Certifying the spin gap of a C₉H₇ anion with one triangle and one pentagon in the Pariser–Parr–Pople model

The neutral parent is C₉H₇, with the SMILES [CH2]C1=C2C=C2C(=C)C1=C. Its nine carbons, numbered in that order, have one π orbital each, and the 10 bonds are 1–2–…–7, 8–9, 2–8, 3–5 and 6–8. The Hamiltonian is H = −t Σ hᵢⱼ + U Σ nᵢ↑nᵢ↓ + Σ Vᵢⱼ(nᵢ − 1)(nⱼ − 1), where hᵢⱼ = Σσ (c†ᵢσ cⱼσ + h.c.) hops along a bond. Here t = 2.4 eV and U = 11.13 eV. The geometry is idealized as flat, with bonds of 1.4 Å, regular rings and radial bonds from the rings. The last sum has each pair of atoms once. At r Å apart, Vᵢⱼ is the Mataga–Nishimoto form U/(1 + Ur/14.4) rounded to 0.01 eV, which at the shortest distances gives 5.35 eV at 1.40 Å, 4.05 eV at 2.265 Å and 3.80 eV at 2.495 Å.

For 10 π electrons in this finite lattice model, E(S) is the lowest energy with total spin S. Which spin lies lowest, and by how much?

Bounds are rounded outwards (lower ones down, upper ones up). Gaps and ratios come from the rounded numbers.

The Hückel levels are −6.1674, −3.7068, −2.9928, −1.1865, 1.0681, 1.1484, 2.4000, 4.3247 and 5.1123 eV, so 10 free electrons close a shell below a gap of 0.0803 eV. Atom by atom, the frontier orbitals are (0.52, −0.23, −0.42, 0, 0.42, 0.23, −0.52, 0, 0) at 1.0681 eV and (0.45, −0.21, −0.08, 0.33, −0.08, −0.21, 0.45, −0.27, 0.56) at 1.1484 eV. The table has the first four of the five possible spins.

S | multiplets | free electrons | E(S) ≤ (Lanczos vector)
0 | 5,292 | −25.97 | −7.012
1 | 7,560 | −25.89 | −7.144
2 | 2,700 | −22.30 | −5.603
3 | 315 | −14.99 | −0.357

The trial states suggest Δ = E(0) − E(1) ≈ 0.132 eV, but a positive lower bound on Δ needs a lower bound on E(0) above −7.144 eV. We minimize ⟨H⟩ over moments for which ⟨A†B⟩ is a positive semidefinite matrix, and verify the dual solution in interval arithmetic. The sector enters as ⟨A†Z⟩ = 0 for Z = Σnᵢ − 10 and the total Sᶻ − S and S⁺, which annihilate a multiplet's top state. Moments are averaged over the symmetry (1↔7, 2↔6, 3↔5). Rung 0 draws A and B from 1, cᵢσ, nᵢ, nᵢ↑nᵢ↓, cᵢ↑cᵢ↓ and the spins Sᵢ, and each later rung adds a family, all together with adjoints, spin-rotated images and i ↔ j.

rung | added | moments | seconds | E(0) ≥ | E(1) ≥ | Δ ≥ | Δ ≤
0 | – | 156 and 282 | 0.4 | −15.404 | −15.397 | −8.260 | 8.385
1 | nᵢ↓cᵢ↑ on the 9 atoms | 216 and 402 | 0.5 | −10.744 | −10.189 | −3.600 | 3.177
2 | c†c and cc on all 36 pairs (the D, Q and G conditions) | 1131 and 2844 | 67 | −7.868 | −7.656 | −0.724 | 0.644
3 | Sᶻᵢcⱼ↑ + S⁻ᵢcⱼ↓ on the 10 bonds | 1284 and 3153 | 86 | −7.764 | −7.605 | −0.620 | 0.593
4 | nᵢcⱼ↑ on the 10 bonds | 1565 and 3729 | 80 | −7.704 | −7.554 | −0.560 | 0.542

No rung proves Δ > 0: the last leaves 0.692 eV between the bounds on E(0), which is 5.2 times the expected gap. The differences of each rung's two lower bounds, −0.555, −0.212, −0.159 and −0.150 eV from rung 1 on, are only estimates, and rungs 1, 2, 3 and 4 have the sign opposite to the trial states'.

Fixing Sᶻ = 0 alone could never prove this order, since the triplet has such a component too. At rung 1 the bound with no condition on the spin is −10.744 eV, against −10.744 eV for S = 0.

Some uncertified moments at rung 4, beside the symmetry-averaged trial states', are:

moment | S = 0, optimum | S = 0, trial | S = 1, optimum | S = 1, trial
⟨Sᶻ₁⟩ | 0.000 | 0.000 | 0.288 | 0.311
⟨Sᶻ₂⟩ | 0.000 | 0.000 | −0.024 | −0.033
⟨Sᶻ₃⟩ | 0.000 | 0.000 | 0.121 | 0.125
⟨Sᶻ₄⟩ | 0.000 | 0.000 | 0.176 | 0.182
⟨Sᶻ₈⟩ | 0.000 | 0.000 | 0.013 | 0.018
⟨Sᶻ₉⟩ | 0.000 | 0.000 | 0.040 | −0.008
⟨h₁₂⟩ | 1.076 | 1.006 | 1.084 | 1.093
⟨h₂₃⟩ | 1.060 | 1.141 | 1.077 | 1.119
⟨h₂₈⟩ | 0.809 | 0.808 | 0.796 | 0.758
⟨h₃₄⟩ | 0.877 | 0.942 | 0.870 | 0.889
⟨h₃₅⟩ | 0.674 | 0.667 | 0.694 | 0.700
⟨h₈₉⟩ | 1.308 | 1.353 | 1.337 | 1.424
electrons per orbital at −1.1865 | 1.769 | 1.765 | 1.773 | 1.796
electrons per orbital at 1.0681 | 0.990 | 1.026 | 0.981 | 1.010
electrons per orbital at 1.1484 | 0.905 | 0.935 | 0.892 | 0.878
electrons per orbital at 2.4000 | 0.368 | 0.315 | 0.386 | 0.348

For the plain Hubbard model on the same graph, in units of t, the first rungs give these lower bounds on Δ.

model | E(1) ≤ | E(0) ≤ | difference | rung 1 | rung 2
Hubbard, U = 1t | −8.240 | −8.202 | 0.038 | −0.340 | −0.014
Hubbard, U = 2t | −5.990 | −5.937 | 0.053 | −0.702 | −0.145
Hubbard, U = 4t | −2.306 | −2.239 | 0.067 | −1.199 | −0.485